20 bosons in a tilted double well with attraction: bounds from sums of squares

20 bosons share two modes, with hopping 10, energy offset 10 and on-site interaction U = −1. S_z is half the population difference, and a constant is dropped. On the 21 states of S = 10, with [S_x, S_y] = iS_z,
H = −S_z² − 20 S_x + 10 S_z.
Bound the lowest eigenvalue E.

Bounds are rounded outwards (lower ones down, upper ones up). Gaps and percentages come from the printed numbers, unless stated otherwise.

A coherent state along the unit vector n has ⟨S_x²⟩ = 95 n_x² + 5, so ⟨H⟩ = −95 n_z² − 200 n_x + 100 n_z − 5. At n = (0.628, 0, −√0.605616), E ≤ −265.954. At the unrounded minimum the curvatures of ⟨H⟩/S are 24.36 and 31.85, so harmonic fluctuations would lower its −265.9549 by (√31.85 − √24.36)²/4, to −266.0802 (uncertified). With m the projection on the unrounded best n, the states m = 9 and 8 lie 28.1 and 55.4 above m = 10, and |⟨10|H|8⟩| ≈ 2.72. Mixing m ≥ 8 gives E ≤ −266.0886, m ≥ 6 gives E ≤ −266.0916 and m ≥ 2 gives E ≤ −266.0917.

Berezin–Lieb. H is an integral over coherent-state projectors, which resolve the identity, of a function found by S_x → 11 n_x and S_x² → 11·11.5 n_x² − 5.5. So E is at least that function's minimum on the sphere. The function is −126.5 n_z² − 220 n_x + 110 n_z + 5.5. Adding 193.545 (n² − 1) and completing squares, E ≥ 5.5 − 193.545 − 110²/193.545 − 55²/67.045 ≥ −295.682.

Real squares. Adding 1.595 times the Casimir S_x² + S_y² + S_z² = 110 gives H + 175.45 = 1.595 S_x² + 1.595 S_y² + 0.595 S_z² − 20 S_x + 10 S_z. Completing each square, E ≥ −175.45 − 10²/1.595 − 5²/0.595 ≥ −280.163. Equality would need the sharp values S_x ≈ 6.27, S_y = 0 and S_z ≈ −8.40, against ΔS_x ΔS_y ≥ |⟨S_z⟩|/2 ≈ 4.2.

Complex squares are positive too, and bring in the commutators:
A = 1.5544 S_x − 1.3985 iS_y − 9.7974, A†A = 2.41615936 S_x² + 1.95580225 S_y² − 30.45815712 S_x + 2.1738284 S_z + 95.98904676,
B = 0.5544 S_z − 0.4052 iS_y + 4.30075, B†B = 0.16418704 S_y² + 0.30735936 S_z² − 0.22464288 S_x + 4.7686716 S_z + 18.4964505625.
With 1.5544 times the Casimir,
H + 170.984 = 1.5544 S_x² + 1.5544 S_y² + 0.5544 S_z² − 20 S_x + 10 S_z = A†A/1.5544 + B†B/0.5544 + r S_y² − 9.7974²/1.5544 − 4.30075²/0.5544,
where r = 1.5544 − 1.3985²/1.5544 − 0.4052²/0.5544 ≈ 1.1×10⁻⁵ > 0. So E ≥ −170.984 − 9.7974²/1.5544 − 4.30075²/0.5544 ≥ −266.1002.

Diagonalization gives E ≤ −266.091708, which is about 0.137 below the best coherent state's −265.9549. Gaps are shares of that 0.137. The ground state's unrounded moments give ⟨A†A/1.5544⟩ ≈ 0.0023, ⟨B†B/0.5544⟩ ≈ 0.0061 and ⟨r S_y²⟩ ≈ 4.9×10⁻⁵. The harmonic estimate is too high by 8.4%. The best sums of squares of polynomials of degree d in the spin give these bounds, beside the (uncertified) moments of their dual solutions. Each row has its own certificate, which isn't printed, so d = 1 can beat the rounded squares above.
d | operators | E ≥ | gap | ⟨S_x²⟩ | ⟨S_y²⟩ | ⟨S_z²⟩ | ⟨S_x⟩ | ⟨S_z⟩ | time
1 | 4 | −266.100076 | 6.1% | 43.21 | 4.31 | 62.47 | 6.30 | −7.76 | 30 ms
2 | 9 | −266.091709 | 0.00073% | 43.16 | 4.35 | 62.49 | 6.30 | −7.76 | 70 ms
exact | – | −266.091709 | – | 43.16 | 4.35 | 62.49 | 6.30 | −7.76 | –

For other spins, with the linear terms multiplied by S/10, the energy, that scale and each method's gap are below. The row S = 10 uses the figures above, and the others unrounded ones.
S | E ≤ | scale | Berezin–Lieb | real squares | d = 1 | d = 2
5/2 | −17.066 | 0.0461 | 17425% | 7257% | 34% | ≤0.01%
5 | −67.070 | 0.0763 | 19946% | 9067% | 13% | ≤0.01%
10 | −266.091 | 0.137 | 21599% | 10271% | 6.1% | 0.00073%
20 | −1060.183 | 0.259 | 22548% | 10970% | 3.0% | ≤0.01%
40 | −4232.557 | 0.503 | 23032% | 11336% | 1.5% | ≤0.01%